⁸⁵Br in the f5/2–p3/2–p1/2–g9/2 shell model with pairing and quadrupole forces

⁸⁵Br is modelled as seven protons outside an inert ⁷⁸Ni core, in the finite basis of the orbits 0f5/2, 1p3/2, 1p1/2 and 0g9/2 at ε = 0, 1.1, 2.5 and 4 MeV. They interact only through pairing of time-reversed states, with G = 0.25 MeV (so that a J = 0 pair in one orbit gains (j + ½)G), and the force −0.03 MeV·(r₁r₂/b²)² P₂(cos θ₁₂) between distinct nucleons, for oscillator orbitals of length b. Bound the ground-state energy E, the lowest of 13,379 levels.

Bounds are rounded outwards (lower ones down, upper ones up). Gaps come from the printed numbers.

Some diagonal elements of the interaction V, in MeV:
f5/2–f5/2, J = 0, 2, 4: −0.89, −0.01, 0.07
f5/2–p3/2, J = 1…4: −0.09, −0.002, 0.09, −0.02
f5/2–p1/2, J = 2, 3: −0.02, 0.08
p3/2–p3/2, J = 0, 2: −0.62, 0.07
p3/2–p1/2, J = 1, 2: 0.12, 0.02
p1/2–p1/2, J = 0: −0.25
Between J = 0 pairs in f5/2, p3/2, p1/2, g9/2, V ≈ [−0.89, −0.64, −0.58, −0.97; −0.64, −0.62, −0.53, −0.79; −0.58, −0.53, −0.25, −0.56; −0.97, −0.79, −0.56, −1.47].

Average over all determinants of (f5/2)⁶ (p3/2)¹. Pair counts times means of the unrounded V are 15·(−0.022) for f5/2–f5/2 and 6·0.006 for f5/2–p3/2. With Σε = 1.1, this centroid gives E ≤ 0.81.

H is the sum over 21 pairs of V + (ε₁ + ε₂)/6, whose lowest eigenvalues are at least −2.389 (J = 0⁺), −0.048 (J = 2⁺), 0.047 (J = 4⁺) and 0.093 (J = 1⁺). So E ≥ 21·(−2.389) ≥ −50.17. By Sasaki's bound one pair state holds at most (7 − 1)/2 = 3 pairs, so filling the multiplets gives E ≥ 3·(−2.389) + 15·(−0.048) + 3·0.047 ≥ −7.75.

Minimizing ⟨H⟩ over two-body density matrices that obey necessary conditions gives a lower bound. Coupled to good angular momentum, the matrix has 65 entries. D, Q and G require ⟨O†O⟩ ≥ 0 for O = aa, a†a† and a†a, and T1 and T2 require ⟨O†O + OO†⟩ ≥ 0 for a†a†a† and a†a†a, in blocks labelled by the rank and parity of O. Where a row's optimum clearly violates a block not yet imposed, one is named.
conditions | blocks, largest size | E ≥ | gap | violated eigenvalue | time
D | 13, 6 | −50.17 | 1671% | G(1⁺): −2.5 | 30 ms
DQ | 26, 6 | −50.17 | 1671% | G(1⁺): −2.5 | 50 ms
DG | 29, 9 | −0.67 | 32% | Q(0⁺): −0.23 | 80 ms
DQG | 42, 9 | −0.64 | 31% | T1(3/2⁻): −0.035 | 90 ms
+T1 | 63, 16 | −0.61 | 30% | T2(1/2⁻): −0.022 | 0.2 s
+T2 | 88, 50 | −0.56 | 28% | – | 1 s
From above, Hartree–Fock (0.2 s) gives 0.81 and diagonalization in the better parity sector (6,700 states, 0.3 s) gives 0.30. So −0.56 ≤ E ≤ 0.30 MeV, with the lower bound from the +T2 row, whose own certificate isn't printed. Gaps to that upper bound are shares of 3.02 MeV, the depth of V's lowest eigenvalue.

In the trial state, the DQG certificate's squares make up its gap of 0.94 MeV (G 95%, D 3%, Q 2%). Of its 16 G blocks, these matter most. Listed, from unrounded values, are the lowest eigenvalue at the DQ optimum, the MeV lost if the block is dropped, its squares' value in the trial state, and the main transitions in its leading square.
block | eigenvalue | loss | value | transitions
(1⁺) | −2.47 | 0.39 | 0.23 | 98% g9/2→g9/2
(3⁺) | −2.47 | 0.089 | 0.48 | 100% g9/2→g9/2

The orbits' occupations (uncertified), and the number of pairs in the fullest J = 0 state, with I the total spin:
optimum | f5/2 | p3/2 | p1/2 | g9/2 | pairs | ⟨I²⟩
DQ | 2.96 | 1.50 | 0.66 | 1.88 | 21.00 | −392.9
DQG | 5.24 | 1.42 | 0.14 | 0.20 | 1.62 | 0.0
+T1 | 5.13 | 1.53 | 0.14 | 0.20 | 1.68 | 0.0
+T2 | 5.17 | 1.51 | 0.13 | 0.19 | 1.64 | 0.01
Hartree–Fock | 6.00 | 1.00 | <0.001 | 0 | 1.00 | 3.8
diagonalization | 5.58 | 1.27 | 0.06 | 0.09 | 1.19 | 3.8
The +T2 optimum is still no state, as an odd number of nucleons has ⟨I²⟩ ≥ 3/4.

Neighbouring nuclei, with the same H, have these two lower bounds and upper bound:
nucleus | DQG | +T2 | E ≤
⁸³As | −1.71 | −1.64 | −0.72
⁸⁴Se | −1.32 | −1.26 | −1.24
⁸⁵Br | −0.64 | −0.56 | 0.30
⁸⁶Kr | 0.34 | 0.40 | 0.43
⁸⁷Rb | 1.69 | 1.76 | 2.51
Removing a proton from ⁸⁵Br changes E by −1.56 to −0.68 MeV. E(⁸⁴Se) + E(⁸⁶Kr) − 2E(⁸⁵Br) is between −1.46 and 0.31, which leaves its sign open.